Exact dimer ground states of a spin-(½, ½, 3/2, 3/2) chain with two dimers per cell

Each cell n ∈ ℤ has spins aₙ, bₙ, cₙ and dₙ of lengths ½, ½, 3/2 and 3/2 (ħ = 1), in that order. With Tₙ = aₙ + bₙ and Uₙ = cₙ + dₙ,

H = D + λV, D = Σₙ [0.5 Tₙ² + 0.5 Uₙ²], V = Σₙ [dₙ·Tₙ₊₁ + aₙ₊₁·Tₙ + 2 aₙ₊₁·Uₙ].

Singlets on these dimers have energy 0. Bracket the range −λ₋ ≤ λ ≤ λ₊ in which no state is lower.

Bounds are rounded outwards (lower ones down, upper ones up), but values after ≈ are rounded to the nearest. Percentages come from the printed bounds.

If C is a spin, or a sum of spins, outside a dimer of total spin T, and has length at most ℓ, then −r T²/2 ≤ C·T ≤ ℓ T²/2, with r = 1 for ℓ = ½ and ℓ + 1 otherwise, the triplet being the worst case. H ≥ 0 as long as each dimer's term in D pays for its terms in λV.

For λ > 0, the terms of V, grouped by dimer, obey (dₙ₋₁ + aₙ₊₁)·Tₙ ≥ −3 Tₙ²/2 and 2 aₙ₊₁·Uₙ ≥ −2 Uₙ²/2, so λ₊ ≥ 1/3. H is also the sum of the translates of

0.14 T₁² + 0.36 T₂² + 0.5 U₁² + λ[d₁·T₂ + a₂·T₁ + 2 a₂·U₁],

which on a₁…b₂ first turns negative at |λ| = 0.4510 for total spin 0, 0.4230 for 1, 0.5035 for 2 and 0.8823 for 3 (and no sooner for any other), so λ₊ ≥ 0.423.

Any state with ⟨λV⟩ < 0 wins once |λ| > ⟨D⟩/|⟨V⟩|. Trial states that gained little or nothing are left out. As a product state that repeats every two cells, couple c₁ + a₂ (spin 2) with d₁ to total spin ½, pointing down, so that ⟨c₁·d₁⟩ = −27/8, ⟨d₁·a₂⟩ = −9/8, ⟨cᶻ₁⟩ = −3/4, ⟨aᶻ₂⟩ = −1/4 and ⟨dᶻ₁⟩ = 1/2; likewise c₂ + a₃ with d₂, pointing up; point b₁ up and b₂ down. Per cell this has ⟨D⟩ = 5/4 and ⟨V⟩ = −37/16, so λ₊ ≤ 20/37 ≈ 0.5405. The best state of a finite run, with singlets elsewhere, gives λ₊ ≤ 0.4975 on c₁…b₂ (total spin 1) and 0.4600 on c₁…b₃ (1). Matrix-product states of bond dimension χ give λ₊ ≤ 1.0510/2.3400 ≤ 0.4492 (χ = 8), 0.9337/2.0927 ≤ 0.4462 (χ = 16) and 0.9120/2.0487 ≤ 0.4452 (χ = 32). Sharing each term among its copies in a cluster, equally or optimally, gives these lower bounds on λ₊:

best cluster tried of each length | equal shares | optimized | short of 0.4452 by | time
a₁…b₂ | 0.357 | 0.423 | 5.0% | 0.04 s
d₁…b₃ | 0.325 | 0.424 | 4.8% | 0.1 s
c₁…b₃ | 0.403 | 0.429 | 3.6% | 0.8 s
b₁…b₃ | 0.403 | 0.429 | 3.6% | 4 s

So 0.429 ≤ λ₊ ≤ 0.4452. The lower bound comes from the row c₁…b₃, and the upper from the state with χ = 32, by separate certificates that are not printed.

For λ < 0, the terms of −V, grouped by dimer, obey −(dₙ₋₁ + aₙ₊₁)·Tₙ ≥ −2 Tₙ²/2 and −2 aₙ₊₁·Uₙ ≥ −Uₙ²/2, so λ₋ ≥ 1/2. H is also the sum of the translates of

(1/6) T₁² + (1/3) T₂² + 0.5 U₁² + λ[d₁·T₂ + a₂·T₁ + 2 a₂·U₁],

which on a₁…b₂ first turns negative at |λ| = 0.6737 for total spin 1, 0.6735 for 2, 0.8214 for 3 and 1.0837 for 4 (and no sooner for any other), so λ₋ ≥ 0.673.

As a product state that repeats every cell, couple d₁ + b₂ (spin 2) with c₁ to total spin ½, pointing up, so that ⟨c₁·d₁⟩ = −27/8, ⟨c₁·b₂⟩ = −9/8, ⟨dᶻ₁⟩ = 3/4, ⟨bᶻ₂⟩ = 1/4 and ⟨cᶻ₁⟩ = −1/2; point a₁ up. Per cell this has ⟨D⟩ = 5/4 and ⟨V⟩ = 7/4, so λ₋ ≤ 5/7 ≈ 0.7143. Matrix-product states give λ₋ ≤ 1.2774/1.8404 ≤ 0.6941 (χ = 4) and 1.2392/1.8127 ≤ 0.6837 (χ = 8). Clusters give these lower bounds on λ₋:

best cluster tried of each length | equal shares | optimized | short of 0.6837 by | time
a₁…b₂ | 0.574 | 0.673 | 1.6% | 0.05 s
c₁…a₃ | 0.6169 | 0.6789 | 0.70% | 0.2 s
c₁…b₃ | 0.627 | 0.6794 | 0.63% | 1 s
b₁…b₃ | 0.627 | 0.6794 | 0.63% | 4 s

So 0.6794 ≤ λ₋ ≤ 0.6837. The lower bound comes from the row c₁…b₃, and the upper from the state with χ = 8, by separate certificates that are not printed.